Certified correlations of a spin-(½, 1, ½, 2) Heisenberg strip with four sites and one triangle per cell

Each cell n ∈ ℤ has spins aₙ, bₙ, cₙ and dₙ of lengths ½, 1, ½ and 2 (ħ = 1), and

H = Σₙ [aₙ·bₙ + bₙ·cₙ + 0.5 (aₙ·cₙ + cₙ·dₙ + dₙ·aₙ₊₁)].

Bound the mean of O = cₙ·aₙ₊₁, averaged over n, in every ground state, and then other correlations.

Bounds are rounded outwards (lower ones down, upper ones up). Widths come from the printed bounds.

The spectrum of O runs from −0.75 to 0.25. A matrix-product state of bond dimension χ = 32 has energy at most U = −2.5904 per cell. A ground state of H is a trial state for H + tΣₙO, so if that operator's energy is at least L(t), then t⟨O⟩ ≥ L(t) − U.

For t = 0.25, that operator is the sum of the translates of

K = a₂·b₂ + b₂·c₂ + 0.5 a₂·c₂ + 0.05 c₁·d₁ + 0.45 c₂·d₂ + 0.5 d₁·a₂ + 0.25 c₁·a₂.

The lowest sectors of K begin at −2.455 for total spin 5/2, −2.558 for 7/2 and −2.543 for 9/2. So ⟨O⟩ ≥ (−2.558 + 2.5904)/0.25 ≥ 0.129.

For t = −1, take

K = a₂·b₂ + b₂·c₂ + 0.5 a₂·c₂ − 0.0625 c₁·d₁ + 0.5625 c₂·d₂ + 0.5 d₁·a₂ − c₁·a₂.

The lowest sectors of K begin at −2.730 for total spin 5/2, −2.8275 for 7/2 and −2.658 for 9/2. So ⟨O⟩ ≤ (−2.828 + 2.5904)/(−1) ≤ 0.238.

Averaged over translations, any state's density matrix on the consecutive sites b₁, c₁, d₁, a₂, b₂, c₂, d₂, a₃ (written b₁…a₃) has equal marginals on its first and last four spins. Minimizing the energy over all such matrices, at round values of t picked with hindsight from the optimization below, gives:

t | L(t) | ⟨O⟩
−0.5 | −2.684 | ≤ 0.188
−0.2 | −2.6265 | ≤ 0.181
−0.1 | −2.6084 | ≤ 0.180
0.05 | −2.5823 | ≥ 0.162
0.1 | −2.5739 | ≥ 0.165
0.2 | −2.5576 | ≥ 0.164

With t optimized for each side (in places only coarsely), and shown rounded, the interval closes as follows. Each row rests on separate certificates, which are not printed. Widths are fractions of the operator's spectral range.

best cluster tried of each length, by L(0) | L(0) | best t found (lower, upper) | ⟨O⟩ | width | time
c₁…d₂ | −2.601 | 0.318, −0.86 | 0.140 to 0.237 | 9.7% | 0.4 s
b₁…d₂ | −2.5950 | 0.32, −0.45 | 0.145 to 0.193 | 4.8% | 0.7 s
b₁…a₃ | −2.59085 | 0.10, −0.17 | 0.165 to 0.180 | 1.5% | 12 s

Without any U, b₁…a₃ allows −0.75 to 0.25; with U = −1.87499 (χ = 1), −0.332 to 0.25; with U = −2.5876 (χ = 2), 0.151 to 0.191 (valid, but not optimal).

The same method bounds other means. The last two columns, from the density matrix that gives L(0) and from the trial state, are uncertified.

operator | spectral range | proved on b₁…a₃ | width | at L(0) | trial state
aₙ·bₙ | 1.5 | −0.792 to −0.757 | 2.3% | −0.775 | −0.774
aₙ·cₙ | 1 | 0.193 to 0.208 | 1.5% | 0.201 | 0.199
cₙ·dₙ | 2.5 | −1.169 to −1.114 | 2.2% | −1.142 | −1.142
bₙ·dₙ | 5 | 1.697 to 1.748 | 1.0% | 1.723 | 1.719
cₙ·aₙ₊₁ | 1 | 0.165 to 0.180 | 1.5% | 0.173 | 0.171
aₙ·dₙ | 2.5 | −0.723 to −0.652 | 2.8% | −0.688 | −0.681
bₙ·aₙ₊₁ | 1.5 | −0.340 to −0.294 | 3.1% | −0.317 | −0.310
aₙ·aₙ₊₁ | 1 | 0.113 to 0.147 | 3.4% | 0.130 | 0.122
bₙ·bₙ₊₁ | 3 | 0.625 to 0.718 | 3.1% | 0.674 | 0.657

These averages over n have consequences. The spins aₙ and bₙ are entangled for at least some n, as −0.757 < −0.5, the limit for separable states. The term 0.5 aₙ·cₙ has a positive mean energy, at least 0.096. The spins cₙ and dₙ are entangled for at least some n, as −1.114 < −1.